Partition function of an Ising antiferromagnet on a random cubic graph

Spins σ = ±1 on sites a to h have H = −ΣJσσ′ over 12 bonds.
J = −1: ac, ad, ah, bd, bf, bh, cf, cg, de, eg, eh, fg
Bound ln Z at kT = 2.

Bounds are rounded outwards (lower ones down, upper ones up), and the gaps between them come from the printed numbers.

As a trial state, keep only the tree ah, bd, bf, bh, cg, de, eg. Correlations multiply along it, with t = tanh(1/2) = 0.4621, so the other bonds' J⟨σσ⟩ are: ac via hbdeg, −t⁶; ad via hb, t³; cf via gedb, t⁵; eh via db, t³; fg via bde, −t⁴. Gibbs–Bogoliubov adds (2t³ − t⁴ + t⁵ − t⁶)/T to 8 ln 2 + 7 ln cosh(1/2), so ln Z ≥ 6.467. Retuning the tree's correlations gives 6.535, with bh moving most, to −0.72.

If a random tree contains each bond with probability ρ, then H is the mean of tree models with couplings J/ρ, and convexity bounds ln Z from above. With the two trees
ad, bf, bh, cg, de, eh, fg
ac, ad, ah, bd, cf, de, eg
equally likely, ln Z ≤ 8 ln 2 + 5 ln cosh(1) + 2 ln cosh(1/2) ≤ 7.955. Over all 363 spanning trees, ρ is the effective resistance: 6/11 on cf, cg, fg; 19/33 on ad, ah, bd, bh, de, eh; 7/11 on ac, bf, eg. That gives 7.857.

Any n sites can hold Σρ ≤ n − 1, and within that limit the best ρ evens out |J|/ρ. The densest part is the whole graph, with Σ|J| = 12 for seven tree bonds. So ln Z ≤ 8 ln 2 + 7 ln cosh(6/7) ≤ 7.853, whatever the signs.

Splitting Z by the relative signs of some spins merges them into one, which feels the sum of their fields. Each line bounds one branch's ln Z with its own best ρ, after any constant ΣJσσ′/T among the merged spins.
c = f: field −a − b − 2g; −1/2 + 7 ln 2 + ln cosh(1) + 5 ln cosh(9/10) ≤ 6.585
c = −f: field −a + b; 1/2 + 7 ln 2 + 5 ln cosh(4/5) + ln cosh(1/2) ≤ 6.926
c = f = d: field −2a − 2b − e − 2g; −1/2 + 6 ln 2 + 5 ln cosh(11/10) ≤ 6.2186
c = f = −d: field e − 2g; −1/2 + 6 ln 2 + 2 ln cosh(1) + 3 ln cosh(1/2) ≤ 4.8868
c = −f = d: field −2a − e; 1/2 + 6 ln 2 + ln cosh(1) + 2 ln cosh(3/4) + 2 ln cosh(1/2) ≤ 5.8495
c = −f = −d: field 2b + e; 1/2 + 6 ln 2 + ln cosh(1) + 2 ln cosh(3/4) + 2 ln cosh(1/2) ≤ 5.8495
c = f = d = g: field −2a − 2b − 2e; −3/2 + 5 ln 2 + 4 ln cosh(9/8) ≤ 4.094
c = f = d = −g: field −2a − 2b; 1/2 + 5 ln 2 + 3 ln cosh(1) + ln cosh(1/2) ≤ 5.388
c = f = −d = g: field 0; −3/2 + 5 ln 2 + 3 ln cosh(1/2) ≤ 2.327
c = f = −d = −g: field 2e; 1/2 + 5 ln 2 + ln cosh(1) + 3 ln cosh(1/2) ≤ 4.760
c = −f = d = g: field −2a − 2e; 1/2 + 5 ln 2 + 3 ln cosh(1) + ln cosh(1/2) ≤ 5.388
c = −f = d = −g: field −2a; 1/2 + 5 ln 2 + ln cosh(1) + 3 ln cosh(1/2) ≤ 4.760
c = −f = −d = g: field 2b; 1/2 + 5 ln 2 + ln cosh(1) + 3 ln cosh(1/2) ≤ 4.760
c = −f = −d = −g: field 2b + 2e; 1/2 + 5 ln 2 + 3 ln cosh(1) + ln cosh(1/2) ≤ 5.388
The table sums Z over these branches and those of further splits, giving each its own retuned tree for the lower bound. The spins are picked greedily for the upper bound, in an untimed search. Gaps are relative to ln Z − 8 ln 2, which by enumeration is 1.382.
spins merged | ln Z ≥ | ln Z ≤ | gap | time
cf | 6.678 | 7.464 | 57% | 0.06 s
cfd | 6.853 | 7.192 | 25% | 0.09 s
cfdg | 6.898 | 6.982 | 6.1% | 0.1 s
cfdgh | 6.926 | 6.927 | 0.072% | 0.02 s

Of one ring of 3 bonds, that one is frustrated; of three rings of 4 bonds, none is frustrated. Enumeration gives the levels −8 (×6), −6 (×14), −4 (×24), −2 (×54), … and ln Z = 6.927. Bethe's choice ρ = 1 gives 6.987, which the bounds already show to be too high. At other temperatures, without branching, ln Z is bounded as follows.
T | tree ≥ | exact | reweighted ≤
8 | 5.60 | 5.64 | 5.71
4 | 5.76 | 5.91 | 6.17
1 | 9.69 | 10.14 | 12.92
1/2 | 17.42 | 17.83 | 24.71